Temple and Lehmann bounds for the Hellmann pseudopotential in the s wave

In the continuum in three dimensions, H = −½∇² + V(r) in atomic units, with V(r) = −1/r + 20e^(−2r)/r. Bound the lowest level E with ℓ = 0, using N-term polynomials in r times r e^(−0.15r) or in r² times r e^(−0.0175r²) as reduced radial functions. Errors are relative to the binding energy.

Bounds are rounded outwards (lower ones down, upper ones up), and Temple's parameter ρ is rounded down. Errors and the gap come from the printed numbers.

Temple's bound, E ≥ ⟨H⟩ − σ²/(ρ − ⟨H⟩) with σ² = ⟨H²⟩ − ⟨H⟩², follows from (H − E)(H − ρ) ≥ 0. It needs a ρ above ⟨H⟩ and no higher than the rest of this sector's spectrum. Interval arithmetic shows V ≥ −0.07075 − 0.343348905 sech²(0.19r). That Pöschl–Teller potential, a constant plus ½[α²s(s − 1)/sinh²(αr) − α²b(b + 1) sech²(αr)] with α = 0.19, s = 1 and b = 3.89, adds ½[−α²(b − s − 2n)²] to that constant for n nodes. It therefore has its second level at −0.07075 + ½[−(0.19·0.89)²] ≈ −0.08505, so take ρ = −0.086. For reference, node counting gives −0.163831 < E < −0.163830. The tables give the N-term Ritz upper bound, that state's variance and Temple bound, and Lehmann's lower bound. Brackets give errors from the middle of the node count's interval.

For u = r e^(−0.15r), Hu/u = −0.85/r − 0.01125 + 20e^(−2r)/r. ⟨1/r⟩ = 3/20 = 0.15 and ⟨e^(−2r)/r⟩ = 27/10580 ≈ 0.002551985, so ⟨H⟩ ≈ −0.0877103. The square is 0.7225/r² + 0.019125/r + 0.0001265625 − 34e^(−2r)/r² − 0.45e^(−2r)/r + 400e^(−4r)/r², so ⟨H²⟩ ≈ 0.0325 + 0.0029 + 0.0001 − 0.1996 − 0.0011 + 1.2558 ≈ 1.0906 and σ² ≈ 1.0829. Temple subtracts 1.0829/0.0017103 ≈ 633.2.
With u normalized and ru added, the matrices of 1, H and H² are S ≈ [[1, 10], [10, 133.333]], H ≈ [[−0.0877103, −0.918118], [−0.918118, −9.44211]] and G ≈ [[1.09061, 0.242439], [0.242439, 0.912195]]. From the unrounded entries, Ritz's equation is λ² + 0.08323392λ − 0.0004430911 ≈ 0. Lehmann's bound, the best Temple bound in the span, is the root below ρ of det(G − ρH − λ(H − ρS)), here λ² + 323.315λ − 11.9540 ≈ 0.
N | Ritz | its σ² | its Temple bound | Lehmann
1 | −0.08771 (46%) | 1.083 | −634 (387000%) | −634 (387000%)
2 | −0.08825452 (46%) | 0.813517802 | −361 (220000%) | −324 (198000%)
3 | −0.1034 (37%) | 0.294 | −17.0 (10300%) | −0.430 (162%)
4 | −0.1195 (27%) | 0.118 | −3.65 (2130%) | −0.291 (78%)
6 | −0.1438 (12%) | 0.0177 | −0.451 (175%) | −0.279 (70%)
8 | −0.1559 (4.8%) | 0.106 | −1.68 (925%) | −0.230 (40%)
At N = 8 (80 ms), the Ritz state's innermost 1% of probability carries 99% of σ², and its outermost 1% carries under 1%.

For u = r e^(−0.0175r²), Hu/u = −1/r + 0.0525 − 0.0006125r² + 20e^(−2r)/r. ⟨1/r⟩ = 0.1√14/√π ≈ 0.2111004, ⟨r²⟩ = 300/7 ≈ 42.85714 and ⟨e^(−2r)/r⟩ ≈ 0.003515476, so ⟨H⟩ ≈ −0.114541. The square is 1/r² − 0.105/r + 0.00275625 + 0.001225r − 0.0000643125r² + 0.00000037515625r⁴ − 40e^(−2r)/r² + 2.1e^(−2r)/r − 0.0245r e^(−2r) + 400e^(−4r)/r², so ⟨H²⟩ ≈ 0.0700 − 0.0222 + 0.0028 + 0.0074 − 0.0028 + 0.0011 − 0.2906 + 0.0074 − 0.0001 + 1.4713 ≈ 1.2443 and σ² ≈ 1.2312. Temple subtracts 1.2312/0.028541 ≈ 43.14.
Adding r²u gives S ≈ [[1, 42.8571], [42.8571, 3061.22]], H ≈ [[−0.114541, −5.56205], [−5.56205, −285.326]] and G ≈ [[1.24434, 0.8347], [0.8347, 33.6176]]. From the unrounded entries, Ritz's equation is λ² + 0.130025λ + 0.00142516 ≈ 0. Lehmann's is λ² − 9.04718λ − 3.83314 ≈ 0.
N | Ritz | its σ² | its Temple bound | Lehmann
1 | −0.1145 (30%) | 1.23 | −43.3 (26300%) | −43.3 (26300%)
2 | −0.1179 (28%) | 0.720 | −22.7 (13800%) | −0.406 (148%)
3 | −0.1211 (26%) | 0.556 | −16.0 (9670%) | −0.328 (100%)
4 | −0.1262 (23%) | 0.417 | −10.5 (6310%) | −0.257 (57%)
6 | −0.1347 (18%) | 0.2815 | −5.92 (3510%) | −0.234 (43%)
8 | −0.1413 (14%) | 0.2056 | −3.86 (2260%) | −0.224 (37%)
At N = 8 (2.2 s), the Ritz state's innermost 1% of probability carries 97% of σ², and its outermost 1% carries under 1%. The node count's ρ = −0.066 would take Lehmann's bound to −0.16415 (0.20%).

With ρ = −0.086, the tables give at best −0.224 ≤ E ≤ −0.1559, a gap of 42%.